Onsager's bound with moving nuclei: one of charge 4 and mass 1, with two of charge −1

In the 3D continuum and in atomic units, one particle of mass 1 and charge 4 and two of mass 1 and charge −1 interact by Coulomb forces alone. No exchange symmetry is imposed. Bound E, the bottom of the spectrum at zero total momentum.

Final and intermediate bounds are rounded outwards (lower ones down, upper ones up), with their coefficients rounded in the safe direction. Gaps come from the printed bounds.

1. Equal shares. Drop the repulsions, and let each particle split its kinetic energy equally among its attractive pairs. Each of the 2 pairs is a hydrogen atom, ak² − 4/r ≥ −16/(4a), where k is conjugate to r and a = 1/4 + 1/2 = 3/4. So E ≥ −32/(4·(3/4)) = −32/3 ≥ −10.67.

2. Tuned shares. Write the momenta as Q for the positive particle and −Q/2 + vⱼ for the negative ones, where Σ vⱼ = 0. Let S′ = Σ vⱼ². The commutators of rᵢⱼ with −vⱼ and Q are 1/2 and 1 times the canonical one. The kinetic energy is S′/2 + 3Q²/4. Since (1/2)·0.732 + 0.634 = 1, k = −0.732vⱼ + 0.634Q is conjugate to rᵢⱼ, and Σ k² ≤ 0.53583S′ + 0.80392Q². With a = 0.932, aΣ k² is at most the kinetic energy, term by term, so E ≥ −32/(4·0.932) = −2000/233 ≥ −8.59.

3. Onsager's argument. Split 1/r = w + s with s = δ/(e^(δr) − 1). At wavenumber cδ, w's Fourier transform is proportional to 1/c² − Σ 2n/(n² + c²)², which is positive (Mathieu). So Σ qᵢqⱼw ≥ 0 with i = j included, and w(0) = δ/2. The w terms of all pairs are at least −(16 + 2)δ/4. Of the s terms keep only the attractions, with the last step's a and Hulthén's ak² − 4s ≥ −(4 − aδ)²/(4a):
E ≥ −2(4 − 0.932δ)²/(4·0.932) − 9δ/2 ≥ −8.59 − δ/2 − 0.466δ². No δ > 0 gains anything.

4. A trial state. Form an atom. In a product of e^(−ζr) about a nucleus, the recoil's cross terms vanish, and the reduced mass is 1/2. Each pair repels by 5ζ/8.
With two particles attached, the energy 2ζ² − 8ζ + 5ζ/8 is −3481/512 at ζ = 59/32.
So E ≤ −3481/512 ≤ −6.79.

Result: −8.59 ≤ E ≤ −6.79. Relative to the trial state's total binding, 6.79, the gaps are 57.1% (equal shares) and 26.5% (tuned shares).

Second case. One particle of mass 2 and charge 4 and two of mass 1 and charge −1 interact by Coulomb forces alone.

1. Equal shares. Each of the 2 pairs is a hydrogen atom, ak² − 4/r ≥ −16/(4a), where k is conjugate to r and a = 1/8 + 1/2 = 5/8. So E ≥ −32/(4·(5/8)) = −12.8.

2. Tuned shares. The kinetic energy is S′/2 + Q²/2. Since (1/2)·0.828 + 0.586 = 1, k = −0.828vⱼ + 0.586Q is conjugate to rᵢⱼ, and Σ k² ≤ 0.68559S′ + 0.68680Q². With a = 0.728, aΣ k² is at most the kinetic energy, term by term, so E ≥ −32/(4·0.728) = −1000/91 ≥ −10.99.

3. Onsager's argument. The w terms of all pairs are at least −(16 + 2)δ/4.
E ≥ −2(4 − 0.728δ)²/(4·0.728) − 9δ/2 ≥ −10.99 − δ/2 − 0.364δ². No δ > 0 gains anything.

4. A trial state. Form an atom. In a product of e^(−ζr) about a nucleus, the recoil's cross terms vanish, and the reduced mass is 2/3. Each pair repels by 5ζ/8.
With two particles attached, the energy 3ζ²/2 − 8ζ + 5ζ/8 is −3481/384 at ζ = 59/24.
So E ≤ −3481/384 ≤ −9.06.

Result: −10.99 ≤ E ≤ −9.06. Relative to the trial state's total binding, 9.06, the gaps are 41.3% (equal shares) and 21.3% (tuned shares).

Third case. One particle of mass 4 and charge 4 and two of mass 1 and charge −1 interact by Coulomb forces alone.

1. Equal shares. Each of the 2 pairs is a hydrogen atom, ak² − 4/r ≥ −16/(4a), where k is conjugate to r and a = 1/16 + 1/2 = 9/16. So E ≥ −32/(4·(9/16)) = −128/9 ≥ −14.23.

2. Tuned shares. The kinetic energy is S′/2 + 3Q²/8. Since (1/2)·0.899 + 0.5505 = 1, k = −0.899vⱼ + 0.5505Q is conjugate to rᵢⱼ, and Σ k² ≤ 0.80821S′ + 0.60611Q². With a = 0.618, aΣ k² is at most the kinetic energy, term by term, so E ≥ −32/(4·0.618) = −4000/309 ≥ −12.95.

3. Onsager's argument. The w terms of all pairs are at least −(16 + 2)δ/4.
E ≥ −2(4 − 0.618δ)²/(4·0.618) − 9δ/2 ≥ −12.95 − δ/2 − 0.309δ². No δ > 0 gains anything.

4. A trial state. Form an atom. In a product of e^(−ζr) about a nucleus, the recoil's cross terms vanish, and the reduced mass is 0.8. Each pair repels by 5ζ/8.
With two particles attached, the energy 5ζ²/4 − 8ζ + 5ζ/8 is −10.878125 at ζ = 2.95.
So E ≤ −10.878125 ≤ −10.87.

Result: −12.95 ≤ E ≤ −10.87. Relative to the trial state's total binding, 10.87, the gaps are 30.9% (equal shares) and 19.1% (tuned shares).

Fourth case. One particle of mass 50 and charge 4 and two of mass 1 and charge −1 interact by Coulomb forces alone.

1. Equal shares. Each of the 2 pairs is a hydrogen atom, ak² − 4/r ≥ −16/(4a), where k is conjugate to r and a = 1/200 + 1/2 = 0.505. So E ≥ −32/(4·0.505) = −1600/101 ≥ −15.85.

2. Tuned shares. The kinetic energy is S′/2 + 0.26Q². Since (1/2)·0.99 + 0.505 = 1, k = −0.99vⱼ + 0.505Q is conjugate to rᵢⱼ, and Σ k² ≤ 0.9801S′ + 0.51005Q². With a = 0.509, aΣ k² is at most the kinetic energy, term by term, so E ≥ −32/(4·0.509) = −8000/509 ≥ −15.72.

3. Onsager's argument. The w terms of all pairs are at least −(16 + 2)δ/4.
E ≥ −2(4 − 0.509δ)²/(4·0.509) − 9δ/2 ≥ −15.72 − δ/2 − 0.2545δ². No δ > 0 gains anything.

4. A trial state. Form an atom. In a product of e^(−ζr) about a nucleus, the recoil's cross terms vanish, and the reduced mass is 50/51. Each pair repels by 5ζ/8.
With two particles attached, the energy 1.02ζ² − 8ζ + 5ζ/8 is −87025/6528 at ζ = 1475/408.
So E ≤ −87025/6528 ≤ −13.33.

Result: −15.72 ≤ E ≤ −13.33. Relative to the trial state's total binding, 13.33, the gaps are 18.9% (equal shares) and 17.9% (tuned shares).